Second-order bounds on the π population of S1 in isothiazole

Isothiazole, C₃H₃NS, is the planar ring S–N–CH–CH–CH, numbered 1 to 5 in that order. The ring atoms lie on a circle in the yz plane, with z pointing from its centre to S1 and numbers increasing from +z towards +y, and outside bonds are radial. It has S1–N2 = 1.67, N2–C3 = 1.32, C3–C4 = 1.43, C4–C5 = 1.38, C5–S1 = 1.72 and C–H = 1.09 Å. Ĥ is the Coulomb Hamiltonian of 6 π electrons (38 more are frozen) in 5 orbitals: π₁² π₂² π₃² of Hartree–Fock (RHF) in cc-pVDZ, and the 2 virtual π combinations closest to the STO-3G space. Its rounded integrals define a finite-basis problem, not the continuum one. Energies are in Eh, with totals counted from E(RHF) = −567.306 Eh. The Fock levels are π₁ −0.558, π₂ −0.375 (36% on C5), π₃ −0.352 (50% on S1), π₄ 0.188 (33% on C5) and π₅ 0.335 (38% on C4). Percentages are uncertified weights of orbitals on atoms and, below, of vectors in excitations i → a of the RHF determinant (only the largest are listed).

ψ is the lowest of 50 ¹A′ states (in Cs), and A is the π population of S1, the number of electrons in its atomic orbital. Operators are projected on these states. Atomic orbitals are the valence STO-3G functions, projected on the active orbitals and Löwdin-orthogonalized. Enclose ⟨A⟩ in ψ with a width quadratic in the error of the trial states φ: the normalized Møller–Plesset wavefunctions through a given order. A sharp floor under the second level may be used. Bounds are rounded outwards. Widths are taken from the printed bounds; other table entries, intermediate steps and diagnostics use unrounded values.

As exceptions, shares of the width and ratios quoted in the text come from the printed numbers. The bound s on the sine of φ's angle to ψ is rounded up.

The one-electron matrix of A has the rounded eigenvalues 0 (×4), 1. Filling the unrounded ones from either end with 3 pairs gives A₋ = 0 ≤ A ≤ A₊ = 2. The second ¹A′ level (65% π₃ → π₄), rounded down, is β = 0.236. A verified Cholesky factorization of Ĥ − β plus a rank-one term proves that only ψ lies below it (this step needs the whole matrix, and is not timed below). Let E and a be the means in φ, r = (Ĥ − E)φ, σ = ‖r‖ and f = (A − a)φ. By Temple and Eckart, the sine of φ's angle to ψ is at most s = σ/√(σ² + (β − E)²).

For x ⊥ φ, subtracting [Ĥ, |x⟩⟨φ| − |φ⟩⟨x|] from A leaves ⟨A⟩ unchanged since ψ is an eigenstate (the hypervirial theorem). In φ, the mean becomes a′ = a − 2⟨r, x⟩ and the spread ρ = ‖f − Kx‖, where K is Ĥ − E projected off φ. Splitting ψ along and across φ then puts ⟨A⟩ between a′ ∓ 2sρ + s²(A∓ − a′ ∓ 2σ‖x‖), and solving Kx ≈ f removes the term linear in s.

Order 4 has E = −0.0497 and σ = 0.01142, so s = 0.01142/√(0.01142² + 0.2857²) ≈ 0.0400. It has a = 1.71666, ‖f‖ = 0.4735 and ⟨r, f⟩ = −0.00129. On f, K has mean 0.38274 and root mean square 0.39835, so the best multiple is x = (0.38274/0.39835²) f = 2.41 f, with ρ = 0.4735×√(1 − (0.38274/0.39835)²) ≈ 0.131. With x minimizing ρ among m vectors f, Kf, …:
m | ms | ρ | ‖x‖ | a′ | 2sρ | lower | upper
0 | – | 0.473 | 0 | 1.71666 | 0.0378 | 1.676 | 1.755
1 | 0.2 | 0.131 | 1.14 | 1.72289 | 0.0105 | 1.709 | 1.734
2 | 0.8 | 0.0546 | 1.29 | 1.72470 | 0.00436 | 1.717 | 1.730
4 | 1 | 0.0132 | 1.34 | 1.72508 | 0.00106 | 1.7212 | 1.7267
8 | 2 | 0.000468 | 1.34 | 1.72490 | 3.74×10⁻⁵ | 1.7220 | 1.7255
16 | 3 | 2.67×10⁻⁷ | 1.34 | 1.72491 | 2.13×10⁻⁸ | 1.7221 | 1.7254

At m = 8 the bounds are 1.72490 − 3.74×10⁻⁵ − 0.00160×(1.725 + 0.031) and 1.72490 + 3.74×10⁻⁵ + 0.00160×(0.275 + 0.031). The two terms in ρ are then 2.1% of the width, against 96% at m = 0. The last x is 68% π₃ → π₄, 16% π₁ → π₄ and 5.9% π₂ → π₄, and its largest contributions to a′ − a are 0.0029 (π₃ → π₄), 0.0012 (π₁ → π₄) and 0.00081 (π₂ π₃ → π₄ π₅).

Diagonalization gives 1.724909, from which these errors are counted. Each row uses the first m within 15% of its best width (before clipping to A's range), and the last column divides its width by 0.0193, the distance from RHF's 1.7056 to the uncertified true 1.7249 (A₋ or A₊ marks a bound no better than that):
φ | dimension | σ | s | error of a | of the last a′ | width at m = 0 | m used | lower | upper | relative width
RHF | 1 | 0.197 | 0.641 | −0.019 | −0.0021 | 1.7 | 4 | 0.7 | A₊ | 67
order 1 | 28 | 0.0836 | 0.291 | −0.020 | −0.0019 | 0.72 | 4 | 1.54 | 1.78 | 12
order 2 | 50 | 0.0417 | 0.146 | −0.019 | −0.00041 | 0.33 | 8 | 1.685 | 1.733 | 2.5
order 3 | 50 | 0.0218 | 0.0764 | −0.013 | −6.3×10⁻⁵ | 0.17 | 8 | 1.714 | 1.727 | 0.67
order 4 | 50 | 0.0114 | 0.0400 | −0.0082 | −3.3×10⁻⁶ | 0.079 | 8 | 1.7220 | 1.7255 | 0.18
order 6 | 50 | 0.00298 | 0.0105 | −0.0023 | 5.8×10⁻⁷ | 0.021 | 8 | 1.72471 | 1.72496 | 0.013
order 8 | 50 | 0.000700 | 0.00245 | −0.00039 | −4.0×10⁻⁸ | 0.0047 | 16 | 1.724898 | 1.724911 | 0.00067

From order 1 to order 8, s falls 120-fold, the plain width 150-fold and the corrected one 18000-fold. The RHF value, 1.7055699, is first excluded by order 3, and order 8 proves that correlation in this space raises ⟨A⟩ by 0.019328 to 0.019342. Of the uncertified shift, 0.0193, changes of occupation (chiefly π₁ −0.028, π₂ −0.076, π₃ −0.030, π₄ +0.084 and π₅ +0.049) supply −0.0159. The other 0.0352 is off-diagonal, A_pq times the density matrix, with its largest terms from π₁–π₃ (2×0.372×0.0192 ≈ 0.014), π₃–π₄ (2×0.272×0.0252 ≈ 0.014) and π₂–π₄ (2×0.103×(−0.0228) ≈ −0.0047).